A particle in an ellipse of axis ratio 1.5

A hard wall follows (1.5ρ cos t, ρ sin t), with ρ = 1. Bound the lowest eigenvalue λ of the continuum −∇² inside.

Bounds, including those on the sums u and v, are rounded outwards (lower ones down, upper ones up). Percentages come from the printed bounds.

The area is 1.5π, so Faber–Krahn gives λ ≥ 3.855. In polar coordinates, these two sums solve −∇²ψ = k²ψ exactly, for k = 2.03 and 2.05:

u = J₀(2.03r) + 0.56 J₂(2.03r) cos 2θ + 0.04 J₄(2.03r) cos 4θ
v = J₀(2.05r) + 0.56 J₂(2.05r) cos 2θ + 0.04 J₄(2.05r) cos 4θ

Along the part of the wall that symmetry doesn't repeat, with each term rounded to four decimals and left out if that gives zero:

t | r, θ | u on the wall | v on the wall
0° | 1.500, 0.0° | −0.2749 + 0.2724 + 0.0055 = 0.0030 | −0.2844 + 0.2724 + 0.0057 = −0.0063
7.5° | 1.493, 5.0° | −0.2702 + 0.2682 + 0.0051 = 0.0031 | −0.2798 + 0.2683 + 0.0053 = −0.0062
15° | 1.472, 10.1° | −0.2559 + 0.2553 + 0.0040 = 0.0034 | −0.2658 + 0.2555 + 0.0041 = −0.0062
22.5° | 1.438, 15.4° | −0.2312 + 0.2326 + 0.0023 = 0.0037 | −0.2417 + 0.2331 + 0.0024 = −0.0062
30° | 1.392, 21.1° | −0.1954 + 0.1992 + 0.0004 = 0.0042 | −0.2065 + 0.1998 + 0.0005 = −0.0062
37.5° | 1.337, 27.1° | −0.1484 + 0.1543 − 0.0012 = 0.0047 | −0.1600 + 0.1550 − 0.0013 = −0.0063
45° | 1.275, 33.7° | −0.0910 + 0.0985 − 0.0023 = 0.0052 | −0.1030 + 0.0992 − 0.0024 = −0.0062
52.5° | 1.210, 41.0° | −0.0261 + 0.0344 − 0.0027 = 0.0056 | −0.0383 + 0.0347 − 0.0028 = −0.0064
60° | 1.146, 49.1° | 0.0417 − 0.0335 − 0.0022 = 0.0060 | 0.0295 − 0.0338 − 0.0023 = −0.0066
67.5° | 1.088, 58.1° | 0.1059 − 0.0984 − 0.0012 = 0.0063 | 0.0939 − 0.0994 − 0.0012 = −0.0067
75° | 1.041, 68.1° | 0.1591 − 0.1526 + 0.0001 = 0.0066 | 0.1473 − 0.1543 + 0.0001 = −0.0069
82.5° | 1.011, 78.8° | 0.1943 − 0.1886 + 0.0011 = 0.0068 | 0.1827 − 0.1909 + 0.0011 = −0.0071
90° | 1.000, 90.0° | 0.2066 − 0.2013 + 0.0014 = 0.0067 | 0.1951 − 0.2038 + 0.0015 = −0.0072

A fine grid with a bound on the second derivative proves u ≥ 0.0030 and v ≤ −0.0061 on the whole wall. As v(0) = 1, a nodal domain of v lies inside, so λ ≤ 2.05² = 4.2025. If u were negative somewhere inside, that nodal domain would have the level 2.03², and so by Faber–Krahn an area of at least 1.403π. For r ≤ 0.35, |Jₘ(x)| ≤ (x/2)ᵐ/m! gives u ≥ J₀(0.7105) − 0.036 > 0. The remaining area 1.3775π is too small. So u is positive, and by Barta λ ≥ 2.03² = 4.1209. Linear programs for the coefficients, which must leave a margin for the gaps in the grid, give:

highest order | lower | upper | gap/upper | time
0 | 2.57 | 5.79 | 56% | 0.3 s
2 | 4.134 | 4.177 | 1.0% | 0.4 s
4 | 4.15785 | 4.15812 | 0.0065% | 0.4 s
8 | 4.15790 | 4.15808 | 0.0043% | 0.6 s

The best lower bound, 4.15790, beats Faber–Krahn by 7.9%.